An electron in a hexagonal nanocrystal with 13 facets

In nm, the crystal is cut out by z ≥ −5, x ≤ 3 and x + 2z ≤ 9, with their images under rotations by 60° about z. Bound the lowest eigenvalue λ of the continuum −∇² with hard walls, and the confinement energy 38.1λ/m meV for an effective mass of m = 0.25 electron masses.

Bounds are rounded outwards (lower ones down, upper ones up). Gaps, percentages and energies in meV come from the printed bounds.

facet | copies | corners | area | distance from (0, 0, −1/2) | copies×area/distance
z = −5 | 1 | (−3, −√3, −5), (0, −2√3, −5), (3, −√3, −5), (3, √3, −5), (0, 2√3, −5), (−3, √3, −5) | 18√3 | 9/2 | 4√3
x = 3 | 6 | (3, −√3, −5), (3, √3, −5), (3, √3, 3), (3, −√3, 3) | 16√3 | 3 | 32√3
x + 2z = 9 | 6 | (3, −√3, 3), (3, √3, 3), (0, 0, 9/2) | 3√15/2 | 2√5 | 9√3/2

The volume is 27√3 + 96√3 + 30√3 = 153√3, and a ball of that volume has a lower level (Faber–Krahn), so λ ≥ 0.6216. A trial state that is constant on scaled copies of the surface gives λ ≤ π²Σ(area/distance)/(3×volume) ≈ π²×70.148/(3×265.00), at most 0.8709.

The section at height z has the area S = 18√3 for −5 ≤ z ≤ 3 and 162√3 − 72√3 z + 8√3 z² for 3 ≤ z ≤ 9/2. By Faber–Krahn in the plane it costs at least V = (2.4048255…)²π/S, so the lowest level of −f″ + Vf is a lower bound. With each slab's least V, integrate −f″ + Vf = 0.696f downwards from f(9/2) = 0:

down to z | largest S | V ≥ | −f′/f
4 | 3.464 | 5.24 | 2.71
3.5 | 13.86 | 1.31 | 1.31
3 | 31.18 | 0.582 | 0.754
2.5 | 31.18 | 0.582 | 0.504
2 | 31.18 | 0.582 | 0.356
1.5 | 31.18 | 0.582 | 0.253
1 | 31.18 | 0.582 | 0.173
0.5 | 31.18 | 0.582 | 0.107
0 | 31.18 | 0.582 | 0.047
−0.5 | 31.18 | 0.582 | −0.011
−1 | 31.18 | 0.582 | −0.069
−1.5 | 31.18 | 0.582 | −0.131
−2 | 31.18 | 0.582 | −0.202
−2.5 | 31.18 | 0.582 | −0.289
−3 | 31.18 | 0.582 | −0.405
−3.5 | 31.18 | 0.582 | −0.582
−4 | 31.18 | 0.582 | −0.905
−4.5 | 31.18 | 0.582 | −1.77
−5 | 31.18 | 0.582 | −17.3

With no node, λ ≥ 0.696. Among states even under x → −x and y → −y, Liu's Crouzeix–Raviart bound (9805 faces) puts the first two levels above 0.667 and 0.979. Given the second, Lehmann–Goerisch turns each Ritz upper bound into a lower one, here with polynomials on 60 tetrahedra:

degree | functions | lower | upper | gap/upper | time
2 | 74 | 0.680 | 0.742 | 8.4% | 20 ms
3 | 255 | 0.7241 | 0.7261 | 0.28% | 40 ms
4 | 612 | 0.72537 | 0.72569 | 0.044% | 80 ms
6 | 2094 | 0.725586 | 0.725625 | 0.0054% | 0.4 s

With 0.725586 ≤ λ ≤ 0.725625, the energy is 110.579 to 110.586 meV, of which Faber–Krahn proves 86% and the slices 96%. The lowest level that is odd under x → −x lies in [1.6427, 1.6459], by the same method, so it is 139.76 to 140.26 meV higher.